Partition function of an Ising antiferromagnet on the icosahedron

Spins σ = ±1 on sites a to l have H = −ΣJσσ′ over 30 bonds.
J = −1: ab, ai, al, bf, cd, ci, de, dj, dk, ef, ek, el, fg, fl, hi, hj, hl, kl
J = −2: af, ah, bc, bg, bi, cg, cj, dg, eg, hk, ij, jk
Bound ln Z at kT = 3.

Bounds are rounded outwards (lower ones down, upper ones up), and the gaps between them come from the printed numbers.

As a trial state, keep only the tree af, ah, bg, bi, cj, dg, eg, el, hk, ij, jk. Correlations multiply along it, with t₁ = tanh(1/3) = 0.3215 and t₂ = tanh(2/3) = 0.5828, so the other bonds' J⟨σσ⟩ are: ab via hkji, t₂⁵; ai via hkj, −t₂⁴; al via hkjibge, −t₁t₂⁷; bc via ij, 2t₂³; bf via ijkha, −t₂⁶; cd via jibg, t₂⁵; cg via jib, −2t₂⁴; ci via j, −t₂²; de via g, −t₂²; dj via gbi, −t₂⁴; dk via gbij, t₂⁵; ef via gbijkha, −t₂⁸; ek via gbij, t₂⁵; fg via ahkjib, t₂⁷; fl via ahkjibge, t₁t₂⁸; hi via kj, t₂³; hj via k, −t₂²; hl via kjibge, t₁t₂⁶; kl via jibge, −t₁t₂⁵. Gibbs–Bogoliubov adds (−3t₂² + 3t₂³ − 4t₂⁴ + 4t₂⁵ − t₁t₂⁵ − t₂⁶ + t₁t₂⁶ + t₂⁷ − t₁t₂⁷ − t₂⁸ + t₁t₂⁸)/T to 12 ln 2 + 10 ln cosh(2/3) + ln cosh(1/3), so ln Z ≥ 10.227. Retuning the tree's correlations gives 10.262, with dg moving most, to −0.47.

If a random tree contains each bond with probability ρ, then H is the mean of tree models with couplings J/ρ, and convexity bounds ln Z from above. With the three trees
ab, ah, al, bg, cg, ci, dj, dk, ef, ek, kl
af, ah, bf, bi, cd, cj, dg, el, fl, hk, ij
ai, bc, bi, cg, de, eg, fg, hi, hj, hl, jk
equally likely, ln Z ≤ 12 ln 2 + 8 ln cosh(1) + 3 ln cosh(2) ≤ 15.764. Weighting all spanning trees by Π|J| makes ρ = |J| times the effective resistance: it runs from about 0.26 on ci to about 0.51 on af. The unrounded values give 15.573.

Any n sites can hold Σρ ≤ n − 1, and within that limit the best ρ evens out |J|/ρ. The densest part is the whole graph, with Σ|J| = 42 for eleven tree bonds. So ln Z ≤ 12 ln 2 + 11 ln cosh(14/11) ≤ 15.524, whatever the signs.

Splitting Z by the relative signs of some spins merges them into one, which feels the sum of their fields. Each line bounds one branch's ln Z with its own best ρ, after any constant ΣJσσ′/T among the merged spins.
b = c: field −a − d − f − 4g − 3i − 2j; −2/3 + 11 ln 2 + 10 ln cosh(4/3) ≤ 14.032
b = −c: field −a + d − f − i + 2j; 2/3 + 11 ln 2 + 10 ln cosh(17/15) ≤ 13.680
b = c = i: field −2a − d − f − 4g − h − 4j; −5/3 + 10 ln 2 + 9 ln cosh(37/27) ≤ 11.923
b = c = −i: field −d − f − 4g + h; 1/3 + 10 ln 2 + ln cosh(4/3) + 8 ln cosh(9/8) ≤ 12.229
b = −c = i: field −2a + d − f − h; 1/3 + 10 ln 2 + 9 ln cosh(29/27) ≤ 11.687
b = −c = −i: field d − f + h + 4j; 1 + 10 ln 2 + ln cosh(4/3) + 8 ln cosh(9/8) ≤ 12.896
b = c = i = j: field −2a − 2d − f − 4g − 2h − 2k; −3 + 9 ln 2 + 8 ln cosh(11/8) ≤ 9.1889
b = c = i = −j: field −2a − f − 4g + 2k; −1/3 + 9 ln 2 + ln cosh(4/3) + 7 ln cosh(25/21) ≤ 10.7127
b = c = −i = j: field −2d − f − 4g − 2k; 1/3 + 9 ln 2 + 2 ln cosh(4/3) + 6 ln cosh(7/6) ≤ 11.3829
b = c = −i = −j: field −f − 4g + 2h + 2k; 1/3 + 9 ln 2 + ln cosh(4/3) + 7 ln cosh(25/21) ≤ 11.3794
b = −c = i = j: field −2a − f − 2h − 2k; 1/3 + 9 ln 2 + 5 ln cosh(17/15) + 3 ln cosh(10/9) ≤ 10.8283
b = −c = i = −j: field −2a + 2d − f + 2k; 1/3 + 9 ln 2 + 8 ln cosh(9/8) ≤ 10.8282
b = −c = −i = j: field −f − 2k; 7/3 + 9 ln 2 + 8 ln cosh(23/24) ≤ 11.7911
b = −c = −i = −j: field 2d − f + 2h + 2k; −1/3 + 9 ln 2 + 8 ln cosh(9/8) ≤ 10.1615
The table sums Z over these branches and those of further splits, giving each its own retuned tree for the lower bound. The spins are picked greedily for the upper bound, in an untimed search. Gaps are relative to ln Z − 12 ln 2, which by enumeration is 2.435.
spins merged | ln Z ≥ | ln Z ≤ | gap | time
bc | 10.405 | 14.565 | 171% | 0.2 s
bci | 10.461 | 13.680 | 132% | 0.2 s
bcij | 10.479 | 13.100 | 108% | 0.5 s
bcijh | 10.547 | 12.743 | 90% | 0.7 s
bcijha | 10.603 | 12.160 | 64% | 1 s
bcijhag | 10.641 | 11.944 | 54% | 2 s
bcijhage | 10.706 | 11.278 | 23% | 3 s

Of 20 rings of 3 bonds, all are frustrated; of 30 rings of 4 bonds, none is frustrated. Enumeration gives the levels −20 (×2), −18 (×12), −16 (×38), −14 (×82), … and ln Z = 10.753. Bethe's choice ρ = 1 gives 11.790, which the bounds already show to be too high. At other temperatures, without branching, ln Z is bounded as follows.
T | tree ≥ | exact | reweighted ≤
12 | 8.45 | 8.52 | 8.87
6 | 8.84 | 9.05 | 10.41
3/2 | 15.07 | 15.67 | 28.77
3/4 | 27.60 | 27.78 | 56.70